Building the Kantorovich potential of five electrons on 10 sites of a face-centred cubic lattice

A finite lattice model has five electrons, at most one per site. With coordinates in units of 1/√2, the sites are A (0,0,0), B (1,1,0), C (0,2,0), D (1,0,1), E (0,1,1), F (1,2,1), G (2,0,2), H (1,1,2), J (0,2,2), K (2,2,2). The screened pair energy 200 exp(−r/2)/r is rounded to w = 121, 70, 49, 37, 24 at squared distances r² = 1, 2, 3, 4, 6. The mean occupations are ρ = A 0.2, B 0.3, C 0.2, D 0.4, E 0.3, F 0.6, G 0.9, H 0.8, J 0.4, K 0.9. A plan is a mixture of configurations (lists of occupied sites) with these means, and V is the least mean repulsion of any plan. No quantum state with these occupations has less.

The pair energies are
    B   C   D   E   F   G   H   J   K
A 121  70 121 121  49  37  49  37  24
B     121 121 121 121  49  70  49  49
C          49 121 121  24  49  70  37
D             121  70 121 121  49  49
E                 121  49 121 121  49
F                      49 121 121 121
G                         121  37  70
H                             121 121
J                                  70

Given any potential u on the sites, call a configuration's repulsion minus its sum of u its net energy. If c is the lowest of the 252 net energies, averaging gives V ≥ c + Σ u_i ρ_i. Start from the Hartree potential Σ_{j≠i} w_ij ρ_j, rounded: u = A 273, B 370, C 301, D 418, E 439, F 433, G 294, H 464, J 358, K 322. The lowest is CDHJK, with c = 736 − 301 − 418 − 464 − 358 − 322 = −1127, so V ≥ −1127 + 1853.3 = 726.3.

If every lowest configuration has at most k electrons in a set S, but ρ(S) > k, raising u on S by δ gains δ(ρ(S) − k), until a fuller configuration ties. Each step scans many sets for an S with a large gain. It lists the configurations that are lowest, then one that ties with them soonest and its present net energy.
1. S = FGHK has ρ = 3.2 but gets 2 from CDHJK. DEFGK has 3 there, at 820 − 418 − 439 − 433 − 294 − 322 = −1086, so δ = 41. Now u = (273, 370, 301, 418, 439, 474, 335, 505, 358, 363), c = −1209, V ≥ 775.5.
2. S = GHK has ρ = 2.6 but gets 2 from CDHJK, DEFGK. BEGHK has 3 there, at 820 − 370 − 439 − 335 − 505 − 363 = −1192, so δ = 17. Now u = (273, 370, 301, 418, 439, 474, 352, 522, 358, 380), c = −1243, V ≥ 785.7.
3. S = BDFGHJK has ρ = 4.3 but gets 4 from BEGHK, CDHJK, DEFGK. BDHJK has 5 there, at 820 − 370 − 418 − 522 − 358 − 380 = −1228, so δ = 15. Now u = (273, 385, 301, 433, 439, 489, 367, 537, 373, 395), c = −1303, V ≥ 790.2.
4. S = DGH has ρ = 2.1 but gets 2 from BDHJK, BEGHK, CDHJK, DEFGK. CDFGH has 3 there, at 846 − 301 − 433 − 489 − 367 − 537 = −1281, so δ = 22. Now u = (273, 385, 301, 455, 439, 489, 389, 559, 373, 395), c = −1347, V ≥ 792.4.
5. S = CEFGHJK has ρ = 4.1 but gets at most 4 from BDHJK, BEGHK, CDFGH, CDHJK, DEFGK. EFGHK has 5 there, at 943 − 439 − 489 − 389 − 559 − 395 = −1328, so δ = 19. Now u = (273, 385, 320, 455, 458, 508, 408, 578, 392, 414), c = −1423, V ≥ 794.3.
6. S = AGJ has ρ = 1.5 but gets 1 from BEGHK, CDFGH, CDHJK, DEFGK, EFGHK. AFGHJ has 3 there, at 742 − 273 − 508 − 408 − 578 − 392 = −1417, so δ = 6/2 = 3. Now u = (276, 385, 320, 455, 458, 508, 411, 578, 395, 414), c = −1426, V ≥ 795.8.
7. S = ACGK has ρ = 2.2 but gets 2 from AFGHJ, BEGHK, BGHJK, CDFGH, CDHJK, DEFGK, DFGJK, EFGHK. AFGHK has 3 there, at 762 − 276 − 508 − 411 − 578 − 414 = −1425, so δ = 1. Now u = (277, 385, 321, 455, 458, 508, 412, 578, 395, 415), c = −1428, V ≥ 796.

The lowest configurations can now be mixed into ρ, and such a plan attains the bound:
probability | configuration | repulsion | sum of u
0.3 | BGHJK | 49 + 70 + 49 + 49 + 121 + 37 + 70 + 121 + 121 + 70 = 757 | 2185
0.2 | AFGHK | 49 + 37 + 49 + 24 + 49 + 121 + 121 + 121 + 70 + 121 = 762 | 2190
0.2 | DEFGK | 121 + 70 + 121 + 49 + 121 + 49 + 49 + 49 + 121 + 70 = 820 | 2248
0.1 | CDFGH | 49 + 121 + 24 + 49 + 70 + 121 + 121 + 49 + 121 + 121 = 846 | 2274
0.1 | CDHJK | 49 + 49 + 70 + 37 + 121 + 49 + 49 + 121 + 121 + 70 = 736 | 2164
0.1 | EFGHK | 121 + 49 + 121 + 49 + 49 + 121 + 121 + 121 + 70 + 121 = 943 | 2371
Hence V = 0.3·757 + 0.2·762 + 0.2·820 + 0.1·846 + 0.1·736 + 0.1·943 = 796, which is 130.35 below the mean field, Σ_{i<j} w_ij ρ_i ρ_j = 926.35. Relative to that 130.35, the gap was 53% initially, 7.9% after step 2, 2.8% after step 4 and 0.15% after step 6.